Free energy of a spin-1/2 Heisenberg cluster of seven sites

Quantum spins a, b, c, d, e, f, g of size 1/2 have H = ΣJ S·S′ = a·b + b·c + b·d + b·e + b·f + 3 (a·e + c·d + d·e + e·g). With ħ and Boltzmann's constant 1, bound F = −T ln Z at T = 2.

Bounds are rounded outwards (lower ones down, upper ones up), and the gaps between them come from the printed numbers.

There are 2⁷ = 128 states. With X = S(S + 1) = 3/4, the means mₙ of Hⁿ over them are m₁ = 0, m₂ = ΣJ²XX′/3 = (5×(3/4)² + 4×9×(3/4)²)/3 = 123/16 and, with three triangles, abe, bcd and bde, m₃ = (2/3)ΣΠ(JX) − ΣJ³XX′/6 = (2/3)(3×81/64) − (1017/16)/6 = −129/16. Exact integer traces give the next ones as 34101/256, −21255/64, 13067103/4096, −49963473/4096.

Adding angular momenta, b·(a + c + d + e + f) ≥ −7/4, 3 e·(a + g) ≥ −3 and 3 d·(c + e) ≥ −3, so H ≥ −31/4. Parallel spins give the ceiling 17/4.

Z/128 is the mean over the spectrum of φ(x) = exp(−(1/2)x), whose derivatives alternate in sign. A Gauss, Radau or Lobatto rule replaces the spectrum by a few weighted nodes with the same first K moments. It fixes none, one or both of those two ends as nodes, and the others are the roots of an orthogonal polynomial. By Hermite's remainder it overestimates Z if it has a node at −31/4, and otherwise underestimates it.
K = 2: Radau gives (123/1084) φ(−31/4) + (961/1084) φ(123/124) ≈ 5.467 + 0.540, so F ≥ −13.290.
   Radau gives (289/412) φ(−123/68) + (123/412) φ(17/4) ≈ 1.733 + 0.036, so F ≤ −10.844.
K = 3: Lobatto gives 0.05373 φ(−31/4) + 0.72158 φ(−603/808) + 0.2247 φ(17/4) ≈ 2.5889 + 1.0479 + 0.0268, so F ≥ −12.301.
   Gauss, from the roots of 656x² + 688x − 5043, gives 0.4071 φ(−3.346) + 0.5929 φ(2.297) ≈ 2.169 + 0.188, so F ≤ −11.418.
K = 4: Radau, from the roots of 232208x² − 103816x − 1440549, gives 0.025885 φ(−31/4) + 0.49049 φ(−2.2772) + 0.4836 φ(2.724) ≈ 1.2472 + 1.5315 + 0.1239, so F ≥ −11.836.
   Radau, from the roots of 15568x² + 54424x − 50769, gives 0.25572 φ(−4.261) + 0.59504 φ(0.7653) + 0.14924 φ(17/4) ≈ 2.153 + 0.406 + 0.018, so F ≤ −11.597.
K = 5: Lobatto, from the roots of 1233328x² + 2657400x − 5256513, gives 0.012908 φ(−31/4) + 0.32565 φ(−3.406) + 0.53422 φ(1.251) + 0.12722 φ(17/4) ≈ 0.622 + 1.788 + 0.286 + 0.015, so F ≥ −11.699.
   Gauss, from the roots of x³ + 1.9865x² − 15.244x − 7.2091, gives 0.1740 φ(−4.832) + 0.5022 φ(−0.4523) + 0.3238 φ(3.298) ≈ 1.949 + 0.630 + 0.062, so F ≤ −11.646.
K = 6: Radau, from the roots of x³ + 0.38805x² − 14.530x + 2.7075, gives 0.007256 φ(−31/4) + 0.23594 φ(−4.0964) + 0.49256 φ(0.18774) + 0.2642 φ(3.521) ≈ 0.3496 + 1.8295 + 0.4484 + 0.0454, so F ≥ −11.671.
   Radau, from the roots of x³ + 5.0873x² − 4.4043x − 17.321, gives 0.1148 φ(−5.302) + 0.3673 φ(−1.703) + 0.4144 φ(1.918) + 0.1035 φ(17/4) ≈ 1.627 + 0.861 + 0.159 + 0.012, so F ≤ −11.659.

Twenty traces took <0.01 s. Gaps are relative to −T ln 128 − F, which is 1.96 at the last row's midpoint.
K | F ≥ | F ≤ | gap
6 | −11.671 | −11.659 | 0.61%
7 | −11.6640 | −11.6622 | 0.092%
8 | −11.66297 | −11.66271 | 0.013%
9 | −11.662808 | −11.662774 | 0.0017%
10 | −11.6627907 | −11.6627862 | 0.00023%
11 | −11.66278787 | −11.66278738 | 2.5×10⁻⁵%
For the lower bound at K = 6, the bond-by-bond floor −51/4 gives −11.694, and the floor −6.38 from a certified diagonalization gives −11.666.

The susceptibility has χT = tr M²e^(−H/T)/Z, with M = ΣSᶻ. The same rules bound that trace, on the spectrum weighted by M², and it is divided by the opposite bound on Z. The mean of M² over all states is ΣX/3 = 7/4, that of M²H is (2/9)ΣJXX′ = 17/8, and higher powers of H give 965/64, 3257/128, 232595/1024, 616277/2048. With K = 12:
T | F ≥ | F ≤ | χT ≥ | χT ≤
8 | −39.314 | −39.313 | 1.499 | 1.500
4 | −20.418 | −20.417 | 1.289 | 1.290
2 | −11.663 | −11.662 | 0.996 | 0.997
1 | −8.128 | −8.127 | 0.698 | 0.699
1/2 | −6.93 | −6.91 | 0.42 | 0.45